Lowest level of a polyomino of 18 squares with free, repulsive and attractive walls

· · A B · · ·
C D E F G H ·
I J K L M N O
· P Q R · · ·

In the union of these 18 unit squares, a particle has the energy ∫|∇ψ|² + ∮αψ², so that ∂ψ/∂n + αψ = 0 on the boundary. Here α = −1 along the top of AB and the right of B; α = 0.5 along the bottom of MNO and the right of O; and α = 0 (free, or Neumann) on every other wall. Bound the lowest eigenvalue λ, in the continuum, and decide its sign. Where is the coarse lower bound's slack?

Bounds are rounded outwards (lower ones down, upper ones up). Gaps come from the printed numbers.

A constant ψ gives λ ≤ (0.5×4 − 1×3)/18 = −1/18. Along a straight run of squares, the energy per unit probability is at least the lowest level of an interval with the same length and end coefficients.

direction | runs | length | α at the ends | level ≥
along x | AB | 2 | −1, 0 | −1.067
along x | CDEFGH | 6 | 0, 0 | 0
along x | IJKLMNO | 7 | 0, 0.5 | 0.030
along x | PQR | 3 | 0, 0 | 0
along y | AEKQ, BFLR | 4 | −1, 0 | −1.002
along y | CI | 2 | 0, 0 | 0
along y | DJP | 3 | 0, 0 | 0
along y | GM, HN | 2 | 0, 0.5 | 0.185
along y | O | 1 | 0, 0.5 | 0.426

No square's two runs are cheaper than A's, so slicing gives λ ≥ −2.069.

From above, try a piecewise bilinear ψ with these corner values:

 ·  ·  4  6 16  ·  ·  ·
 0  0  1  2  3  0  0  ·
 0  0  0  0  0  0  0  0
 0  0  0  0  0  0  0  0
 ·  0  0  0  0  ·  ·  ·

Summed over A to R, ∫|∇ψ|² = (88 + 696 + 0 + 4 + 16 + 40 + 36 + 0 + 0 + 0 + 0 + 0 + 0 + 0 + 0 + 0 + 0 + 0)/6 = 440/3 and ∫ψ² = (424 + 1968 + 0 + 4 + 28 + 76 + 36 + 0 + 0 + 0 + 0 + 0 + 0 + 0 + 0 + 0 + 0 + 0)/36 = 634/9. The integral of ψ² is 259 where α = −1 and 0 where α = 0.5. So λ ≤ −1011/634 ≤ −1.594.

Hersch's method gives each shared edge its own number p, and adds p∫ψ² over that edge to the energy on one side and −p∫ψ² on the other, which changes nothing in total. Each square then separates into intervals with these Robin coefficients at their ends (α at walls), and λ is at least the lowest square's level. The table gives each interval's two coefficients and its ground state, with rounded constants and coordinates measured within the square, and adds up the exact levels, each rounded down.

square | x ends: ground state | y ends: ground state | level ≥
A | (0, −0.7): cosh(0.948x) | (1.3, −1): sinh(0.956y + 0.94) | −0.898 − 0.914 = −1.812
B | (0.7, −1): cosh(1.05x + 0.80) | (1.9, −1): sinh(0.882y + 0.50) | −1.103 − 0.778 = −1.881
C | (0, −1.3): cosh(1.45x) | (0.3, 0): cos(0.522(1−y)) | −2.106 + 0.272 = −1.834
D | (1.3, −1.6): cosh(1.61x + 1.1) | (1.1, 0): cos(0.890(1−y)) | −2.605 + 0.792 = −1.813
E | (1.6, −0.7): sinh(0.412x + 0.26) | (1.5, −1.3): sinh(1.28y + 1.3) | −0.170 − 1.651 = −1.821
F | (0.7, 1.6): cos(1.35x − 0.48) | (1.4, −1.9): cosh(1.91y + 0.93) | 1.819 − 3.660 = −1.841
G | (−1.6, 1.4): cosh(1.61(1−x) + 1.3) | (1.4, 0): cos(0.967(1−y)) | −2.589 + 0.934 = −1.655
H | (−1.4, 0): cosh(1.54(1−x)) | (0.6, 0): cos(0.705(1−y)) | −2.360 + 0.497 = −1.863
I | (0, −1): cosh(1.20x) | (0, −0.3): cosh(0.577y) | −1.440 − 0.333 = −1.773
J | (1, −0.8): sinh(0.751x + 0.97) | (0.9, −1.1): cosh(1.13y + 1.1) | −0.564 − 1.269 = −1.833
K | (0.8, −0.1): cos(0.707x − 0.85) | (1.2, −1.5): cosh(1.52y + 1.1) | 0.499 − 2.302 = −1.803
L | (0.1, 0.2): cos(0.539x − 0.18) | (1.2, −1.4): cosh(1.41y + 1.3) | 0.290 − 1.999 = −1.709
M | (−0.2, 1.2): sin(0.751(1−x) + 0.56) | (0.5, −1.4): cosh(1.47y + 0.35) | 0.564 − 2.174 = −1.610
N | (−1.2, 1.4): sinh(1.18(1−x) + 1.2) | (0.5, −0.6): cosh(0.643y + 1.0) | −1.395 − 0.414 = −1.809
O | (−1.4, 0.5): cosh(1.47(1−x) + 0.35) | (0.5, 0): cos(0.653(1−y)) | −2.174 + 0.426 = −1.748
P | (0, −0.4): cosh(0.678x) | (0, −0.9): cosh(1.12y) | −0.460 − 1.247 = −1.707
Q | (0.4, −0.2): cos(0.335x − 0.87) | (0, −1.2): cosh(1.37y) | 0.112 − 1.869 = −1.757
R | (0.2, 0): cos(0.433(1−x)) | (0, −1.2): cosh(1.37y) | 0.187 − 1.869 = −1.682

Hence λ ≥ −1.881, set by B. Subdividing tightens this. Each row below uses the optimal p on its grid for the lower bound, and Rayleigh–Ritz with piecewise biquadratic functions for the upper one. The best trial state's kinetic energy is 2.19. Graded parts grow as 1:3:5:… from both ends.

parts per side | numbers p | functions | lower | upper | gap/kinetic energy | time
1 | 25 | 95 | −1.865 | −1.788 | 3.5% | 7 ms
2 equal | 122 | 333 | −1.839 | −1.804 | 1.6% | 20 ms
4 graded | 532 | 1241 | −1.8205 | −1.8109 | 0.44% | 40 ms
8 graded | 2216 | 4785 | −1.8148 | −1.8122 | 0.12% | 0.2 s
16 graded | 9040 | 18785 | −1.81307 | −1.81240 | 0.031% | 0.8 s

The attraction pulls λ below zero, which the constant trial state is the first to prove.

With undivided squares, the best p makes all 18 levels equal, and their Lagrange multipliers act as probabilities. On the best trial state the 18 inequalities have a total slack of −1.81240 − (−1.865) ≈ 0.053. The shares, uncertified, are:

square | multiplier | trial probability | slack
B | 76.5% | 76.1% | 37.2%
A | 17.1% | 17.6% | 2.8%
F | 3.8% | 3.5% | 32.5%
E | 1.6% | 1.4% | 3.4%
G | 0.5% | 0.8% | 21.8%
D | 0.1% | 0.2% | 1.9%
the other twelve together | 0.4% | 0.4% | 0.4%